Bounds from concavity in the Hubbard model on the ladder with unequal legs at n = 1

Spin-½ electrons move on an infinite one-dimensional lattice with sites A and B in each cell. Each cell's bonds, with the far end's cell offset in brackets, are of three types:
  α (one leg): A–A(1), with t = 1
  β (the other leg): B–B(1), with t = 0.8
  γ (rungs): A–B, with t = 0.5
Each site has three bonds.

  H = −Σ_bonds t T_ij + Σ_sites (U/2) q_i²,

with T_ij = Σ_σ (c†_iσ c_jσ + h.c.) and q_i = n_i − 1. Here U = 8. There is n = 1 electron per site, and e is the ground-state energy per site. Let x = 0.8 be the hopping on the β bonds. What do energy bounds at other values of x prove about w = ⟨∂H/∂x⟩ per site, in any ground state at x = 0.8?

Bounds on e and w are rounded outwards (lower ones down, upper ones up). Gaps come from the printed numbers.

Here w = −0.5⟨T_ij on β bonds⟩, averaged over equivalent terms. The ground state at x = 0.8 is a trial state at any other x, so e(x) ≤ e(0.8) + (x − 0.8)w. A lower bound at a larger x therefore limits w from below, and one at a smaller x from above.

Lower bounds come from Anderson's argument. In a symmetry-averaged state equivalent terms have equal means, so one cell of H has the same mean as any cluster operator h with the same total coefficient for each type of term. That mean is at least the lowest level of h over all particle numbers. The coefficients are optimized on the sites A0 B0 A1 B1, and then on A0 B0 A1 B1 A2 B2 A3 B3, there with T_ij and S_i·S_j allowed on further pairs (S_i the spin at i), in 6 s a point. Sites are named by position, so B1 is site B of cell 1. Upper bounds are from matrix-product states of bond dimension up to 56. The gap between the two is given relative to the energy that the upper bound gains over uncorrelated sites, filled at random so as to minimize just the on-site terms. These have energy 0.

At x = 0.8, with sites numbered from 1 as listed, the coefficients on four sites round to
  h = −T_13 − 0.8 T_24 − 0.5(T_12 + T_34)/2 + 4(q_1² + q_3²)/2 + 4(q_2² + q_4²)/2.
With 0, 1, 2, … electrons the lowest levels are about 8.00, 4.83, 2.03, 0.19, −1.404, 0.19, 2.03, 4.83, 8.00. The proved minimum gives e ≥ −1.4036/2 ≥ −0.702.

At x = 1.6, the coefficients on four sites round to
  h = −T_13 − 1.6 T_24 − 0.5(T_12 + T_34)/2 + 4(q_1² + q_3²)/2 + 4(q_2² + q_4²)/2.
The levels are about 8.00, 4.31, 1.23, −0.89, −2.610, −0.89, 1.23, 4.31, 8.00. The proved minimum gives e ≥ −2.6102/2 ≥ −1.306.

The table's other lower bounds, including all those on 8 sites, come from separate certificates that are not shown. Unless stated otherwise, what follows uses the better lower bound in each row.
x | lower bound, 4 sites | lower bound, 8 sites | upper bound | gap
0 | −0.432 | −0.210 | – | –
0.2 | −0.448 | −0.216 | – | –
0.4 | −0.503 | −0.237 | −0.213 | 11%
0.6 | −0.589 | −0.274 | – | –
0.8 | −0.702 | −0.325 | −0.288 | 13%
1.2 | −0.982 | −0.470 | – | –
1.6 | −1.306 | −0.660 | −0.566 | 17%
2.4 | −2.018 | −1.118 | – | –
3.2 | −2.770 | −1.627 | – | –

The chords from x = 0.8 are:
  to 0: w ≤ (−0.288 + 0.210)/0.8 ≤ −0.097
  to 0.2: w ≤ (−0.288 + 0.216)/0.6 ≤ −0.120
  to 0.4: w ≤ (−0.288 + 0.237)/0.4 ≤ −0.127
  to 0.6: w ≤ (−0.288 + 0.274)/0.2 ≤ −0.070
  to 1.2: w ≥ (−0.470 + 0.288)/0.4 ≥ −0.455
  to 1.6: w ≥ (−0.660 + 0.288)/0.8 ≥ −0.465
  to 2.4: w ≥ (−1.118 + 0.288)/1.6 ≥ −0.519
  to 3.2: w ≥ (−1.627 + 0.288)/2.4 ≥ −0.558
So −0.455 ≤ w ≤ −0.127, from x = 1.2 and 0.4. The trial state has −0.249 (uncertified). With four sites the range is −1.035 to 0.180. The short chord to 0.6 is not the best, and over so small a step the gap 0.037 amounts to 0.19 in w.

At x = 0.4 the best chords go to 0.8 and 0: w ≥ (−0.325 + 0.213)/0.4 ≥ −0.280 and w ≤ (−0.213 + 0.210)/0.4 ≤ −0.007, against −0.125 in the trial state.
At x = 1.6 the best chords go to 3.2 and 0.8: w ≥ (−1.627 + 0.566)/1.6 ≥ −0.664 and w ≤ (−0.566 + 0.325)/0.8 ≤ −0.301, against −0.426 in the trial state.
Thus w falls by at least 0.021 from x = 0.4 to 1.6. Concavity also fills in the table: e(1) is at least the average of −0.325 and −0.470, so at least −0.398, and at most −0.288 + 0.2 × (−0.127) ≤ −0.313.